An off-centre donor in a parabolic dot

The confinement has ω_x = 1, ω_y = 1 and ω_z = 4. In effective atomic units and without spin, H = ½p² + ½(x − 2)² + ½y² + 8z² − 1/r. Enclose E, the lowest level with even parity under y → −y and even parity under z → −z, in the 3D continuum.

Bounds, including intermediate ones, are rounded outwards (lower ones down, upper ones up). Gaps and percentages come from the printed numbers.

Expanded, H = H₀ − 1/r with H₀ = ½p² + ½ρ² + 8z² − 2x + 2, where ρ² = x² + y². Its normal modes have Ω = 1 along x; Ω = 1 along y; Ω = 4 along z. So its spectrum in the sector starts at E₀ = 3.

Dropping the harmonic terms leaves the Coulomb level n = 1, so E ≥ −1/2. Giving 0.24p² to the attraction puts its level n = 1 at −0.5/0.48. Then H₀ − 0.24p² starts at 3·√0.52 ≥ 2.1633. Together, E ≥ 1.1216. From above, the trial function e^(−λr) with nℓ, abs(m) = 1s, 0 has ⟨H⟩ = 0.5λ² − λ + 2 + 9/λ², and λ = 2.4 gives E ≤ 4.0425.

To prove E ≥ ε, show that H − ε has no negative eigenvalue. For a share t of the kinetic energy, write H − ε = [t(p² + λ²)/2 − 1/r] + W. The bracket is diagonal in the Sturmians, which are Coulomb functions with the common exponent λ and ⟨1/r⟩ = 1. Its entries are tλn − 1, with n = radial nodes + ℓ + 1, so only the first few are negative. If W ≥ 0, then W ≥ WP(PWP)⁻¹PW for any projector P (Aronszajn), and with P on a few Sturmians that leaves a finite matrix. For one function φ, with w = ⟨s, Wφ⟩ on each Sturmian s, the determinant changes sign, so that one negative eigenvalue is lifted, if ⟨φ, Wφ⟩ + Σw²/(tλn − 1) < 0. Sturmians left out of a table have w = 0.

Take t = 0.19, λ = 3 and ε = 1.84. Then H₀ − 0.095p² starts at 3·√0.81 ≥ 2.7000. That is at least ε + tλ²/2 = 2.695, so W ≥ 0. For the single Sturmian φ with nℓ, abs(m) = 1s, 0,
  Wφ = [2.43/r − 4.34 + ½ρ² + 8z² − 2x]φ.
The table has each operator's element between s and φ at λ = 1. By scaling, w is their sum with the weights −4.34/3 ≈ −1.4467, 0.5/3³ ≈ 0.018519, 8/3³ ≈ 0.29630 and −2/3² ≈ −0.22222, plus 2.43 for s = φ.
s (nℓ, abs(m)) | overlap | ρ² | z² | x | w | tλn − 1 | w²/(tλn − 1)
1s, 0 | 1 | 2 | 1 | 0 | 1.317 | −0.43 | −4.034
2s, 0 | −√2/2 | −3√2 | −3√2/2 | 0 | 0.3159 | 0.14 | 0.7128
2p, 1 | 0 | 0 | 0 | −√2 | 0.3143 | 0.14 | 0.7056
3s, 0 | 0 | 2√3 | √3 | 0 | 0.5774 | 0.71 | 0.4696
3p, 1 | 0 | 0 | 0 | √2/2 | −0.1571 | 0.71 | 0.03476
3d, 0 | 0 | −√6 | √6 | 0 | 0.6804 | 0.71 | 0.6520
4s, 0 | 0 | −1 | −1/2 | 0 | −0.1667 | 1.28 | 0.02171
4d, 0 | 0 | 1 | −1 | 0 | −0.2778 | 1.28 | 0.06029
The last column and ⟨φ, Wφ⟩ = 1.317 add up to −0.060 < 0. That lifts the bracket's only negative entry, so E ≥ 1.84.

Now P takes all Sturmians with n ≤ N. The upper bound is Rayleigh–Ritz's in the same shells, with its own λ, and both are checked in interval arithmetic.
N | functions | λ | t | lower | upper | gap/binding | seconds, given λ
1 | 1 | 2.9 | 0.2 | 1.84 | 4.1 | 3.7 | 0.01
2 | 3 | 4 | 0.11 | 1.90 | 3.7 | 2.9 | 0.01
3 | 7 | 3 | 0.14 | 2.12 | 3.10 | 1.6 | 0.01
5 | 22 | 4 | 0.074 | 2.27 | 2.73 | 0.75 | 0.02
7 | 50 | 4 | 0.068 | 2.342 | 2.54 | 0.32 | 0.02
10 | 125 | 4 | 0.065 | 2.372 | 2.416 | 0.071 | 0.05
14 | 308 | 5 | 0.044 | 2.3825 | 2.3863 | 0.0062 | 0.3
17 | 525 | 5 | 0.04399 | 2.38328 | 2.38377 | 8.0e-4 | 3
The binding energy obeys 0.61623 ≤ E₀ − E ≤ 0.61672, and relative gaps use its lower end. The earlier lower bounds fall short of the best upper one by 468% (free atom), 205% (shared kinetic energy) and 88% (one-function projection).

Keeping only the lowest angular momenta, at N = 14 and the same λ, with t searched afresh:
max ℓ | its weight in ψ at N = 17 (uncertified) | lower | upper
0 | 0.2969 | 1.56 | 3.8
1 | 0.2782 | 1.91 | 3.5
2 | 0.1929 | 2.15 | 3.04
3 | 0.1074 | 2.21 | 2.86
4 | 0.0593 | 2.299 | 2.71

The best Ritz function's moments (uncertified), with the first trial's in brackets, are ⟨1/r⟩ ≈ 0.791 (2.40), ⟨x²⟩ ≈ 2.88 (0.174), ⟨y²⟩ ≈ 0.430 (0.174), ⟨z²⟩ ≈ 0.122 (0.174) and ⟨x⟩ ≈ 1.49 (0).

Other levels, bounded the same way:
sector | level | lower | upper | level − E ≥ | ≤
odd in y, even in z | 1 | 3.5197 | 3.5264 | 1.1359 | 1.1432

Varying a factor on the confining frequencies:
factor | E₀ | binding at least | at most
0.3 | 0.9 | 0.85810 | 0.85811
0.7 | 2.1 | 0.74075 | 0.74103
1 | 3 | 0.61623 | 0.61672